Density-matrix bounds for BO₂⁻ as the orbital space grows

The model geometry is linear, with these bond lengths in Å: each B–O 1.26. H(M) is the Coulomb Hamiltonian of 8 electrons in the 4 highest filled orbitals of restricted Hartree–Fock/cc-pVDZ and the first M − 4 of their MP2 natural virtual orbitals, with 7 inner orbitals (4 ag, 3 b₁u) kept full. This finite model is defined by its integrals in double precision, and its lower bounds say nothing about the continuum.

Orbitals (D2h labels; main atomic weights; outer means beyond the valence shells):
1 (b₂u), 2 (b₃u): π(B–O); O 2p 72%, B 2p 28%
3 (b₂g), 4 (b₃g): nonbonding π; O 2p 99%
5 (b₂u), 6 (b₃u): π*(B–O); B 2p 64%, O 2p 25%, non-valence 11%
7 (b₂g), 8 (b₃g): outer O pπ
9 (b₂u), 10 (b₃u): outer π
11 (ag), 12 (b₁g): outer O dδ

E(M) is its lowest singlet eigenvalue, in millihartree (mEh) from the Hartree–Fock determinant Φ, at −174.5404 hartree. How tight are the lower bounds at M = 6, 8, 10 and 12, and does a bound for one space hold in the next?

Energy bounds are rounded outwards (lower ones down, upper ones up), and the tabulated MP2, CCSD and CCSD(T) energies towards E. The gaps and percentages that follow come from the printed numbers.

⟨H⟩ is linear in the one- and two-electron density matrices (the moments), so its minimum under conditions that every state obeys is a lower bound, here certified in interval arithmetic. The minimizing moments are called the optimum. With annihilators a, occupations n = a†a and their total N, ⟨B†B⟩ ≥ 0 for any linear combination B of monomials aa (D), a†a† (Q) or a†a (G). For aaa (T1) or a†aa (T2), the three-electron terms cancel in ⟨B†B + BB†⟩ ≥ 0. The moments are spin-invariant, and obey the sum rules ⟨X(N − 8)⟩ = ⟨XS_z⟩ = 0 for X = 1 or a†a.

The MP2 occupations of orbitals 5 to 12 are 0.030, 0.030, 0.0095, 0.0095, 0.0027, 0.0027, 0.0025, 0.0025. Full CI gives the trial states Ψ, which are numerically exact.
M | determinants | totally symmetric singlet functions | distinct moments | E ≤
6 | C(6,4)² = 225 | 33 | 117 | −52.3394
8 | C(8,4)² = 4,900 | 468 | 316 | −105.939
10 | C(10,4)² = 44,100 | 3,540 | 719 | −113.878
12 | C(12,4)² = 245,025 | 9,305 | 912 | −119.914

Lower bounds, each with its gap over the correlation energy −E(M) and its seconds:
M | DQ | DQG | DQG+T1 | DQG+T1+T2
6 | −154.4 (195%, 0.02) | −53.941 (3.1%, 0.03) | −53.693 (2.6%, 0.05) | −52.3804 (0.078%, 0.2)
8 | −514 (385%, 0.04) | −112.10 (5.8%, 0.09) | −108.83 (2.7%, 0.2) | −106.323 (0.36%, 1.3)
10 | −648 (469%, 0.2) | −124.16 (9.0%, 0.4) | −119.79 (5.2%, 1) | −114.323 (0.39%, 8.2)
12 | −659 (450%, 0.3) | −134.48 (12%, 0.5) | −130.85 (9.1%, 1.5) | −120.484 (0.48%, 14)

At M = 6 (moments are uncertified), the DQG optimum violates T2, for example on orbitals 1, 2 [π(B–O)] and 5, 6 [π*(B–O)]. Take B₁ = a†₂↓a₆↑a₁↓ and B₂ = a†₂↓a₅↓a₂↑ (braces are anticommutators).
rounded mean of | Ψ | DQG
{B₁†, B₁} = n₁↓(1−n₂↓)n₆↑ + (1−n₁↓)n₂↓(1−n₆↑) = n₂↓ − n₁↓n₂↓ + n₁↓n₆↑ − n₂↓n₆↑ | 0.00546 | 0.00636
{B₂†, B₂} = n₂↑(1−n₂↓)n₅↓ + (1−n₂↑)n₂↓(1−n₅↓) | 0.00253 | 0.00151
{B₁†, B₂} = [(1−n₂↓) + n₂↓]a†₁↓a†₆↑a₅↓a₂↑ = a†₁↓a†₆↑a₅↓a₂↑ | −0.00338 | −0.00352
In the last column the cross term's size exceeds the Cauchy–Schwarz limit √(0.00636×0.00151) = 0.00310. For B = B₁ + 2B₂, ⟨B†B + BB†⟩ = 0.00636 + 4×0.00151 − 4×0.00352 = −0.00168, against 0.00206 in Ψ. Alone, this 2×2 block gives E ≥ −53.916, closing 1.6% of the gap.

At M = 8, the DQG optimum violates T1, for example on orbitals 4 [nonbonding π], 5 [π*(B–O)] and 8 [outer O pπ]. For B = a₈↑a₅↑a₄↑, {B†, B} = n₄↑n₅↑n₈↑ + (1−n₄↑)(1−n₅↑)(1−n₈↑) = 1 − n₄↑ − n₅↑ − n₈↑ + n₄↑n₅↑ + n₄↑n₈↑ + n₅↑n₈↑ has the mean 0.0003 in Ψ, but −0.0008 in that optimum. Alone, this inequality gives E ≥ −112.06, closing 0.6% of the gap.

At M = 8, the DQG optimum violates T2, for example on orbitals 1, 2 [π(B–O)], 4 [nonbonding π], 5 [π*(B–O)] and 8 [outer O pπ]. Take B₁ = a†₁↓a₈↑a₄↑, B₂ = a†₂↓a₅↑a₂↑ and B₃ = a†₁↓a₅↑a₁↑, with {B₁†, B₂} = 0.
rounded mean of | Ψ | DQG
{B₁†, B₁} = (1−n₁↓)n₄↑n₈↑ + n₁↓(1−n₄↑)(1−n₈↑) = n₁↓ − n₁↓n₄↑ − n₁↓n₈↑ + n₄↑n₈↑ | 0.01262 | 0.01343
{B₂†, B₂} = n₂↑(1−n₂↓)n₅↑ + (1−n₂↑)n₂↓(1−n₅↑) | 0.00760 | 0.00718
{B₃†, B₃} = n₁↑(1−n₁↓)n₅↑ + (1−n₁↑)n₁↓(1−n₅↑) | 0.00354 | 0.00217
{B₁†, B₃} = [(1−n₁↓) + n₁↓]a†₄↑a†₈↑a₅↑a₁↑ = a†₄↑a†₈↑a₅↑a₁↑ | −0.00560 | −0.00542
{B₂†, B₃} = [n₅↑ + (1−n₅↑)]a†₁↓a†₂↑a₂↓a₁↑ = a†₁↓a†₂↑a₂↓a₁↑ | −0.00073 | −0.00268
For B = B₁ + B₂ + 2B₃, the last column gives ⟨B†B + BB†⟩ = 0.01343 + 0.00718 + 4×0.00217 − 4×0.00542 − 4×0.00268 = −0.00311, against 0.00906 in Ψ. Alone, this 3×3 block gives E ≥ −112.08, closing 0.3% of the gap.

At M = 10, the DQG optimum violates T2, for example on orbitals 2 [π(B–O)], 3 [nonbonding π], 6 [π*(B–O)] and 7 [outer O pπ]. Take B₁ = a†₆↓a₃↑a₂↑, B₂ = a†₃↓a₇↑a₃↑ and B₃ = a†₃↓a₆↑a₂↑.
rounded mean of | Ψ | DQG
{B₁†, B₁} = n₂↑n₃↑(1−n₆↓) + (1−n₂↑)(1−n₃↑)n₆↓ = n₆↓ + n₂↑n₃↑ − n₂↑n₆↓ − n₃↑n₆↓ | 0.9611 | 0.9649
{B₂†, B₂} = n₃↑(1−n₃↓)n₇↑ + (1−n₃↑)n₃↓(1−n₇↑) | 0.0090 | 0.0078
{B₃†, B₃} = n₂↑(1−n₃↓)n₆↑ + (1−n₂↑)n₃↓(1−n₆↑) | 0.0082 | 0.0078
{B₁†, B₂} = −[n₃↑ + (1−n₃↑)]a†₂↑a†₃↓a₇↑a₆↓ = −a†₂↑a†₃↓a₇↑a₆↓ | 0.0312 | 0.0321
{B₁†, B₃} = −[n₂↑ + (1−n₂↑)]a†₃↑a†₃↓a₆↓a₆↑ = −a†₃↑a†₃↓a₆↓a₆↑ | 0.0726 | 0.0830
{B₂†, B₃} = [(1−n₃↓) + n₃↓]a†₃↑a†₇↑a₆↑a₂↑ = a†₃↑a†₇↑a₆↑a₂↑ | 0.0055 | 0.0056
For B = B₁ + 5B₂ − 12B₃, the last column gives ⟨B†B + BB†⟩ = 0.9649 + 25×0.0078 + 144×0.0078 + 10×0.0321 − 24×0.0830 − 120×0.0056 = −0.0599, against 0.2765 in Ψ. Alone, this 3×3 block gains next to nothing.

The best bounds enclose the fall in E at each step. The last two columns name the first trial state that lies below the smaller space's lower bound.
step | at least | at most | undercuts DQG | undercuts DQ
6 → 8 | −52.3804 − (−105.939) = 53.5586 | −52.3394 − (−106.323) = 53.9836 | M = 8 | none here
8 → 10 | −106.323 − (−113.878) = 7.555 | −105.939 − (−114.323) = 8.384 | M = 10 | none here
10 → 12 | −114.323 − (−119.914) = 5.591 | −113.878 − (−120.484) = 6.606 | none here | none here
So a bound does not carry over: the best one for M = 6, 8 or 10 is provably false in the next space.

Floating-point approximations, and the side of E(M) on which the bounds put them:
M | MP2 | CCSD | CCSD(T)
6 | −45.8 above | −49.4 above | −52.03 above
8 | −91.0 above | −104.26 above | −105.52 above
10 | −97.9 above | −111.4 above | −113.38 above
12 | −104.1 above | −117.5 above | −119.43 above
With all 31 virtual orbitals, MP2 gives −154.4.